Pairing of 22 active electrons in levels of a ring: quasi-spin bounds

Above one frozen level, the model keeps seven levels (m=±1, m=±2, m=±3, m=±4, m=±5, m=±6, m=±7) at ε = 0, 3, 8, 15, 24, 35, 48 (in model units), with room for Ω = 2, 2, 2, 2, 2, 2, 2 time-reversed pairs. All 22 electrons are paired (seniority 0). With p_j pairs in level j, and S₊ = Σ S_j₊ creating a pair in any state,
H = 6 p₂ + 16 p₃ + 30 p₄ + 48 p₅ + 70 p₆ + 96 p₇ − G S₊S₋, G = 1.5.
Bound the lowest energy E in this sector.

Bounds are rounded outwards (lower ones down, upper ones up), and the terms that go into them to the safe side. Gaps come from the printed numbers, unless stated otherwise.

The levels are quasi-spins 1, 1, 1, 1, 1, 1, 1, with S_j₊S_j₋ = p_j(Ω_j − p_j + 1). The Fermi sea p = (2, 2, 2, 2, 2, 1, 0) gives E ≤ 270 − 1.5·(2·1 + 2·1 + 2·1 + 2·1 + 2·1 + 1·2) = 252. The total quasi-spin is ≤ 7, so its Casimir gives S₊S₋ ≤ 11·4 = 44 and E ≥ 270 − 1.5·44 = 204. The state φ that attains 44 fills each level to 11/14, and has energy (11/14)·532 − 66 ≤ 352.000.

Schur complement. The state φ draws 11 of 14 places without replacement, so its energy variance is (11·3/13)·[35224/14 − (532/14)²] ≤ 2721.2308. Orthogonal to φ the quasi-spin is ≤ 6, so S₊S₋ ≤ 10·3 and H ≥ 270 − 1.5·30 = 225. The lower root of (352 − E)(225 − E) = 2721.2308 gives E ≥ 206.320.

Two-level pieces. Write H as a sum of six pieces, each with one step of the spectrum and a share of G, so that E is at least the sum of their minima. With q pairs above level k, a piece is tridiagonal in q, for two quasi-spins that Perron–Frobenius makes maximal.
k | piece | quasi-spins | q | lowest ≥
1 | 6 q − 0.015 S₊S₋ | 1, 6 | 9 to 11 | 53.4277
2 | 10 q − 0.015 S₊S₋ | 2, 5 | 7 to 10 | 69.5178
3 | 14 q − 0.015 S₊S₋ | 3, 4 | 5 to 8 | 69.6082
4 | 18 q − 0.285 S₊S₋ | 4, 3 | 3 to 6 | 47.8254
5 | 22 q − 0.825 S₊S₋ | 5, 2 | 1 to 4 | 7.6008
6 | 26 q − 0.345 S₊S₋ | 6, 1 | 0 to 2 | −7.8215
Piece 1 has diagonal (53.43, 59.52, 65.67) and off-diagonal −0.015·(√60, √44). Shifted by −53.4277, its pivots are 0.00230, 0.223, 12 > 0.
Piece 2 has diagonal (69.52, 79.55, 89.64, 99.79) and off-diagonal −0.015·(√96, √108, √60). Shifted by −69.5178, its pivots are 0.00220, 0.214, 20.0, 30 > 0.
Piece 6 has diagonal (−7.59, 14.96, 38.89) and off-diagonal −0.345·(√44, √60). Shifted by 7.8215, its pivots are 0.232, 0.159, 1.8 > 0.
Summing all six, E ≥ 240.158.

Pair vibrations (RPA). Close the lowest six levels, with twelve pairs and energy 340. Let b = S_j₋/√Ω_j above and S_j₊/√Ω_j below. Then b†b is at most the number of excitations and [b, b†] ≤ 1, so Bogoliubov's sum of squares for true bosons, if stable, still bounds H from below. The modes solve
2/z + 2/(z − 6) + 2/(z − 16) + 2/(z − 30) + 2/(z − 48) + 2/(z − 70) + 2/(96 − z) = 1/1.5.
At z = 75.5015 the left side is at most 0.026490 + 0.028777 + 0.033613 + 0.043955 + 0.072724 + 0.363538 + 0.097569 < 1/1.5, so this chemical potential is stable, and the roots below that are ≤ 1.4639, 8.3735, 18.9812, 33.4506, 51.9717 and 75.5015. Their shifts from the closed levels give the zero-point energy, and the missing pair counts at the chemical potential, so E ≥ 340 − 75.5015 − (1.4639 − 0) − (8.3735 − 6) − (18.9812 − 16) − (33.4506 − 30) − (51.9717 − 48) − (75.5015 − 70) ≥ 244.756.

Barta. No off-diagonal element of H is positive, so E is at least the least local energy Hψ/ψ of any ψ > 0. With the amplitude Π x_j^p_j on each placement of the 11 pairs, Hψ/ψ = Σ 2ε_j p_j − G[11 + (Σ p_j/x_j)(Σ (Ω_j − p_j) x_j)]. For x = 1, 0.936, 0.831, 0.683, 0.493, 0.137, 0.0574, the five lowest of the 77 fillings p and the highest are
(2, 2, 1, 0, 2, 2, 2): 456 − 1.5·(11 + 58.8387·2.197) ≥ 245.597
(2, 2, 0, 1, 2, 2, 2): 470 − 1.5·(11 + 59.0995·2.345) ≥ 245.617
(2, 2, 2, 2, 2, 1, 0): 270 − 1.5·(11 + 20.8279·0.2518) ≥ 245.633
(2, 1, 0, 2, 2, 2, 2): 494 − 1.5·(11 + 59.4952·2.598) ≥ 245.647
(1, 2, 0, 2, 2, 2, 2): 500 − 1.5·(11 + 59.5636·2.662) ≥ 245.662
(0, 2, 2, 2, 2, 2, 1): 436 − 1.5·(11 + 43.5487·2.0574) ≥ 285.104
So E ≥ 245.597.

The projected BCS state (S₁₊ + 0.92 S₂₊ + 0.79 S₃₊ + 0.6 S₄₊ + 0.37 S₅₊ + 0.075 S₆₊ + 0.015 S₇₊)¹¹|0⟩/11! has a squared norm of about 8.62×10⁻⁶, the t¹¹ coefficient of (1 + t)² (1 + 0.8464 t)² (1 + 0.6241 t)² (1 + 0.36 t)² (1 + 0.1369 t)² (1 + 0.005625 t)² (1 + 0.000225 t)². It has ⟨p⟩ ≈ 1.99, 1.99, 1.99, 1.98, 1.96, 1.03, 0.0470 and, from unrounded values, Σ 2ε_j⟨p_j⟩ ≤ 274.16195 and ⟨S₊S₋⟩ ≥ 16.5086, so E ≤ 274.16195 − 1.5·16.5086 ≤ 249.3991. Barta's least and greatest local energies Hψ/ψ for a converged ψ > 0 (77 components, 20 ms) give 249.0762 ≤ E ≤ 249.0763, with ⟨p⟩ ≈ 1.99, 1.99, 1.99, 1.98, 1.96, 1.04, 0.0431. That upper bound is a gain of 2.9237 on the sea, of which this projected state misses 11%.

The column G = 1.5 gives the gap from each lower bound above to 249.0763, as a share of that gain. The other two use their own gains, and retuned, unrounded bounds.
method | G = 0.375 | G = 1.5 | G = 6 | time
Casimir | 8529% | 1542% | 142% | <1 ms
Schur | 17001% | 1462% | 73% | <1 ms
two-level pieces | 771% | 305% | 21% | 0.2 s
bosons | 59% | 148% | 57% | 0.2 s
Barta | 288% | 119% | 8.8% | 0.1 s